Ising model on the bcc lattice, with J₁, J₃ and J₄

The infinite bcc lattice consists of the integer points (x, y, z) with all three coordinates even or all odd, with metric R² = x² + y² + z². Each site has a spin σ = ±1, and H = Σ J σᵢσⱼ, counting each pair once, with couplings labelled by symmetry class.

class | R² | example | pairs per site
1 | 3 | (0,0,0) to (1,1,1) | 4
3 | 8 | (0,0,0) to (2,2,0) | 6
4 | 11 | (0,0,0) to (3,1,1) | 12

Bound the ground-state energy per site, E₀, for (J₁, J₃, J₄) = (8, 6, 1), (−4, 2, 1), (8, 6, −3) and (4, 2, −1).

With spatial averages C = ⟨σᵢσⱼ⟩, the energy per site is E = 4J₁C₁ + 6J₃C₃ + 12J₄C₄. An inequality that holds in every state of a small cluster can be averaged over all the cluster's symmetry images. That makes it a linear constraint on these moments in any configuration, periodic or not. Below, a, b, c, … are the values on a cluster's sites, in order, and brackets give the classes of their pairs. Each step adds a constraint that the last optimum violates, and minimizes E again. The steps were picked from a wider search, with the final certificate known.

For (8, 6, 1), E = 32C₁ + 36C₃ + 12C₄. Term by term, E ≥ −80 at the moments (C₁, C₃, C₄) = (−1, −1, −1).
On the triangle a (0,0,0), b (2,2,0), c (1,1,1) [ac, bc in class 1; ab in 3], ⟨(a+b+c)²⟩ = 3 + 4C₁ + 2C₃ ≥ 1, as the sum is odd, so L₁ = 1 + 2C₁ + C₃ ≥ 0. It was −2 at the last optimum; now linear programming gives E ≥ −48 at (0, −1, −1).
On the equilateral triangle a (2,0,0), b (0,2,0), c (0,0,2) [all pairs in class 3], (a+b+c)² ≥ 1 gives L₂ = 1 + 3C₃ ≥ 0. It was −2; now E ≥ −104/3 at (−1/3, −1/3, −1).
On (0,0,0), (3,1,1), (1,3,1) [bc in 3; ab, ac in 4], (a+b+c)² ≥ 1 gives L₃ = 1 + C₃ + 2C₄ ≥ 0. It was −4/3; now E ≥ −80/3 at (−1/3, −1/3, −1/3).
On the centred tetrahedron a (0,0,0), b (2,2,0), c (1,1,1), d (2,0,2), e (0,2,2) [ac, bc, cd, ce in 1; ab, ad, ae, bd, be, de in 3], ⟨(a+b+c+d+e)²⟩ = 5 + 8C₁ + 12C₃ ≥ 1, so L₄ = 1 + 2C₁ + 3C₃ ≥ 0. It was −2/3; now E ≥ −22 at (−1/2, 0, −1/2).
On a (1,1,−1), b (0,0,0), c (2,2,0), d (1,−1,1), e (−1,1,1), f (2,0,2), g (0,2,2) [ab, ac, bd, be, df, eg in 1; ad, ae, bc, bf, bg, cf, cg, de, fg in 3; af, ag, cd, ce, dg, ef in 4], ⟨(a+b+c+d+e+f+g)²⟩ = 7 + 12C₁ + 18C₃ + 12C₄ ≥ 1, so L₅ = 1 + 2C₁ + 3C₃ + 2C₄ ≥ 0. It was −1; now E ≥ −16 at (−1/2, 0, 0).
On a (1,−1,−1), b (−1,1,−1), c (0,0,0), d (2,0,0), e (0,2,0), f (−1,−1,1), g (1,1,1), k (0,0,2), add these lines, whose means follow the arrows:
  3(dg + eg + gk) + ac + ad + bc + be + cf + cg + fk → 16C₁
  2(ag + bg + de + dk + ek + fg) + ab + af + bf → 15C₃
  ae + ak + bd + bk + df + ef → 6C₄
Over 2⁸ states the least sum is −7, so L₆ = 7 + 16C₁ + 15C₃ + 6C₄ ≥ 0. It was −1; now E ≥ −44/3 at (−1/3, −1/9, 0).
The certificate is E + 44/3 = (10/3)L₄ + 2L₅ + (4/3)L₆, in which no term is negative. From above, a search of periodic cells suggests σ = −1 only where 3x − z ≡ 0, 2, 6 mod 12 (6-site cell). Per cell 16 of 24, 20 of 36 and 36 of 72 pairs are antiparallel, which matches the optimum, so E₀ = −44/3.
Relative to the ordering energy (a uniformly random configuration’s energy minus this one’s), 44/3, the gap went 445%, 227%, 136%, 82%, 50%, 9.1%, 0, and dropping one constraint reopens it to 9.1% (L₄), 9.1% (L₅) or 9.1% (L₆). For general couplings the multipliers are (10J₃ − 4J₁ − 18J₄)/3 on L₄, 2J₃ + 6J₄ − 2J₁ on L₅ and (2J₁ − 2J₃)/3 on L₆. Varying J₃ alone, the proof holds for 5 ≤ J₃ ≤ 8. Below 5 the structure is beaten by σ = −1 only where x ≡ 0 mod 2 (2-site cell, B2 order), with moments (−1, 1, −1).

For (−4, 2, 1), E = −16C₁ + 12C₃ + 12C₄. With L₁ to L₆, E ≥ −24 at (1, −1/3, −1/3).
On the sites of L₁, (a+b−c)² ≥ 1 gives L₇ = 1 − 2C₁ + C₃ ≥ 0. It was −4/3; now E ≥ −16 at (1, 1, −1).
On (−2,0,0), (0,2,0), (1,1,1) [bc in 1; ab in 3; ac in 4], (a−b+c)² ≥ 1 gives L₈ = 1 − C₁ − C₃ + C₄ ≥ 0. It was −2; now E ≥ −14 at (1/2, 0, −1/2).
On (−2,0,0), (0,0,0), (1,1,1) [bc in 1; ab in a further class 2, with R² = 4; ac in 4], (a−b+c)² ≥ 1 gives 1 − C₁ + C₄ − C₂ ≥ 0. On a (1,1,−1), b (−2,0,0), c (0,0,0), d (0,2,0), e (1,1,1) [ac, ad, ce, de in 1; ae, bc, cd in 2; bd in 3; ab, be in 4], ⟨(a+b−c−d+e)²⟩ = 5 − 8C₁ − 2C₃ + 4C₄ + 2C₂ ≥ 1, so 2 − 4C₁ − C₃ + 2C₄ + C₂ ≥ 0. Adding these two cancels C₂ and leaves L₉ = 3 − 5C₁ − C₃ + 3C₄ ≥ 0. It was −1; now E ≥ −68/5 at (2/5, −1/5, −2/5).
On a (1,1,−1), b (0,0,0), c (2,0,0), d (0,2,0), e (2,2,0), f (1,−1,1), g (−1,1,1), k (1,1,1), l (3,1,1), m (1,3,1), o (0,0,2), p (2,0,2), r (0,2,2), s (2,2,2), t (1,1,3), add:
  −3(bk + ck + dk + ek + ko + kp + kr + ks) → −24C₁
  af + ag + al + am + be + bp + br + cd + co + cs + do + ds + ep + er + fg + fl + ft + gm + gt + lm + lt + mt + os + pr → 24C₃
  ao + ap + ar + as + bl + bm + bt + cg + cm + ct + df + dl + dt + ef + eg + et + fr + fs + gp + gs + lo + lr + mo + mp → 24C₄
  bc + bd + bo + ce + cp + de + dr + es + op + or + ps + rs − 2(ak + fk + gk + kl + km + kt) → 0, in class 2
Over 2¹⁵ states the least sum is −16, so L₁₀ = 2 − 3C₁ + 3C₃ + 3C₄ ≥ 0. It was −1; now E ≥ −10 at (1/2, 0, −1/6).
The certificate is E + 10 = (8/5)L₇ + (2/5)L₉ + (18/5)L₁₀. Take σ = −1 only where x − z ≡ 0, 2 mod 8 (4-site cell). Per cell 4 of 16, 12 of 24 and 28 of 48 pairs are antiparallel, which matches the optimum, so E₀ = −10.
Relative to the ordering energy, 10, the gap went 140%, 60%, 40%, 36%, 0, and dropping one constraint reopens it to 20% (L₇), 3.3% (L₉) or 36% (L₁₀). The simpler choice of σ = +1 everywhere has moments (1, 1, 1), so the certificate's nonzero term is L₁₀ = 5, and it lies (18/5)·5 = 18 above the lower bound.

For (8, 6, −3), E = 32C₁ + 36C₃ − 36C₄. With L₁ to L₁₀, E ≥ −52 at (−1/2, 0, 1).
On the sites of L₃, (b+c−a)² ≥ 1 gives L₁₁ = 1 + C₃ − 2C₄ ≥ 0. It was −1; now E ≥ −34 at (−1/2, 0, 1/2).
On the sites of L₁₀, add:
  3(bk + ck + dk + ek + ko + kp + kr + ks) → 24C₁
  af + ag + al + am + be + bp + br + cd + co + cs + do + ds + ep + er + fg + fl + ft + gm + gt + lm + lt + mt + os + pr → 24C₃
  −(ao + ap + ar + as + bl + bm + bt + cg + cm + ct + df + dl + dt + ef + eg + et + fr + fs + gp + gs + lo + lr + mo + mp) → −24C₄
  bc + bd + bo + ce + cp + de + dr + es + op + or + ps + rs − 2(ak + fk + gk + kl + km + kt) → 0, in class 2
Over 2¹⁵ states the least sum is −16, so L₁₂ = 2 + 3C₁ + 3C₃ − 3C₄ ≥ 0. It was −1; now E ≥ −24 at (0, −1/3, 1/3).
On a (0,0,−2), b (1,−1,−1), c (−1,1,−1), d (1,1,−1), e (0,−2,0), f (−2,0,0), g (0,0,0), k (2,0,0), l (0,2,0), m (2,2,0), o (−1,−1,1), p (1,−1,1), r (−1,1,1), s (1,1,1), t (0,0,2), u (2,0,2), v (0,2,2), w (2,2,2), add:
  4gs + 3(bg + cg + dg + go + gp + gr + sw) + 2(ks + ls + ms + st + su + sv) + bk + cl + ot − (dk + dl + dm + kp + lr + pt + pu + rt + rv) → 31C₁
  3(dp + dr + pr) + 2(ae + af + ak + al + bc + bo + co + ef + ek + et + fl + ft + kl + kt + kw + lt + lw + mu + mv + tw + uv) + bs + cs + os → 54C₃
  −(as + bl + bm + bt + bu + ck + cm + ct + cv + du + dv + es + fs + ko + lo + mp + mr + ou + ov + pv + ru) − 2(ao + ap + ar + bf + ce + de + df + er + fp) − 3(dt + dw + kr + lp + pw + rw) → −57C₄
  bd + bp + cd + cr + km + ku + lm + lv + mw + op + or + tu + tv + uw + vw − (ds + gk + gl + gt + ps + rs) − 3(ag + eg + fg) → 0, in class 2
  kv + lu + mt − (br + cp + do) → 0, in a further class 5, with R² = 12
  bw + cw + ow − (bv + cu + mo) → 0, in a further class 7, with R² = 19
Over 2¹⁸ states the least sum is −32, so L₁₃ = 32 + 31C₁ + 54C₃ − 57C₄ ≥ 0. It was −5; now E ≥ −139/6 at (−5/24, −7/36, 19/72).
The certificate is E + 139/6 = (1/6)L₄ + (53/6)L₁₂ + (1/6)L₁₃. Take σ = −1 only where 2x − y + 5z ≡ 0, 2, 4, 6 mod 16 (8-site cell). Per cell 20 of 32, 28 of 48 and 36 of 96 pairs are antiparallel, and the moments are (−1/4, −1/6, 1/4), so −139/6 ≤ E₀ ≤ −23. The gap, (1/6)·1 = 1/6, comes from L₁₃ = 1. The search did not close it.
Relative to the ordering energy, 23, the gap went 126%, 48%, 4.3%, 0.72%, and dropping one constraint widens it to 0.96% (L₄), 34% (L₁₂) or 4.3% (L₁₃). The simpler choice of σ = −1 only where 3x − z ≡ 0, 2 mod 8 (4-site cell) has moments (−1/2, 0, 1/6), so the certificate's nonzero term is L₁₃ = 7, and it lies (1/6)·7 = 7/6 above the lower bound.

For (4, 2, −1), E = 16C₁ + 12C₃ − 12C₄. With L₁ to L₁₃, E ≥ −12 at (−1, 1, 2/3).
On the sites of L₈, (b+c−a)² ≥ 1 gives L₁₄ = 1 + C₁ − C₃ − C₄ ≥ 0. It was −5/3; now E ≥ −31/3 at (−7/12, 1/6, 1/4).
On a (−1,−1,−1), b (2,0,0), c (0,2,0), d (1,1,1), e (0,0,2) [bd, cd, de in 1; bc, be, ce in 3; ab, ac, ae in 4; ad in 5], ⟨(b+c+d+e−a)²⟩ = 5 + 6C₁ + 6C₃ − 6C₄ − 2C₅ ≥ 1, so 2 + 3C₁ + 3C₃ − 3C₄ − C₅ ≥ 0. On a (1,1,−1), b (−2,0,0), c (0,0,0), d (1,−1,1), e (0,2,2) [ac, cd in 1; bc in 2; ad, ce in 3; ab, ae, bd, de in 4; be in 5], ⟨(a−b+c+d−e)²⟩ = 5 + 4C₁ − 8C₄ − 2C₂ + 2C₅ ≥ 1, so 2 + 2C₁ − 4C₄ − C₂ + C₅ ≥ 0. On the centred octahedron a (0,0,−2), b (0,−2,0), c (−2,0,0), d (0,0,0), e (2,0,0), f (0,2,0), g (0,0,2) [ad, bd, cd, de, df, dg in 2; ab, ac, ae, af, bc, be, bg, cf, cg, ef, eg, fg in 3; ag, bf, ce in a further class 6, with R² = 16], ⟨(a+b+c−d+e+f+g)²⟩ = 7 + 24C₃ − 12C₂ + 6C₆ ≥ 1, so 1 + 4C₃ − 2C₂ + C₆ ≥ 0. On a (1,1,−1), b (0,0,0), c (2,0,0), d (0,2,0), e (2,2,0), f (1,1,1), g (1,1,3) [ab, ac, ad, ae, bf, cf, df, ef in 1; af, bc, bd, ce, de, fg in 2; be, cd in 3; bg, cg, dg, eg in 4; ag in 6], ⟨(a+b+c+d+e+f−g)²⟩ = 7 + 16C₁ + 4C₃ − 8C₄ + 8C₂ − 2C₆ ≥ 1, so 3 + 8C₁ + 2C₃ − 4C₄ + 4C₂ − C₆ ≥ 0. Adding these four with weights 2, 2, 1 and 1 cancels C₂, C₅ and C₆ and leaves 12 + 18C₁ + 12C₃ − 18C₄ ≥ 0, or L₁₅ = 2 + 3C₁ + 2C₃ − 3C₄ ≥ 0. It was −1/6; now E ≥ −10 at (−1/2, 0, 1/6).
The certificate is E + 10 = L₁ + L₄ + 4L₁₅. Take σ = −1 only where 3x − z ≡ 0, 2 mod 8 (4-site cell). Per cell 12 of 16, 12 of 24 and 20 of 48 pairs are antiparallel, which matches the optimum, so E₀ = −10.
Relative to the ordering energy, 10, the gap went 20%, 3.3%, 0, and dropping one constraint reopens it to 3.3% (L₁₅). Dropping just L₁ or L₄ costs nothing. As C₄ = 1/6 + (5/12)L₁ + (1/12)L₄ − (1/3)L₁₅, any configuration within ε of E₀ has 1/6 − (1/12)ε ≤ C₄ ≤ 1/6 + (5/12)ε.

The searches whose results were kept took 4 s.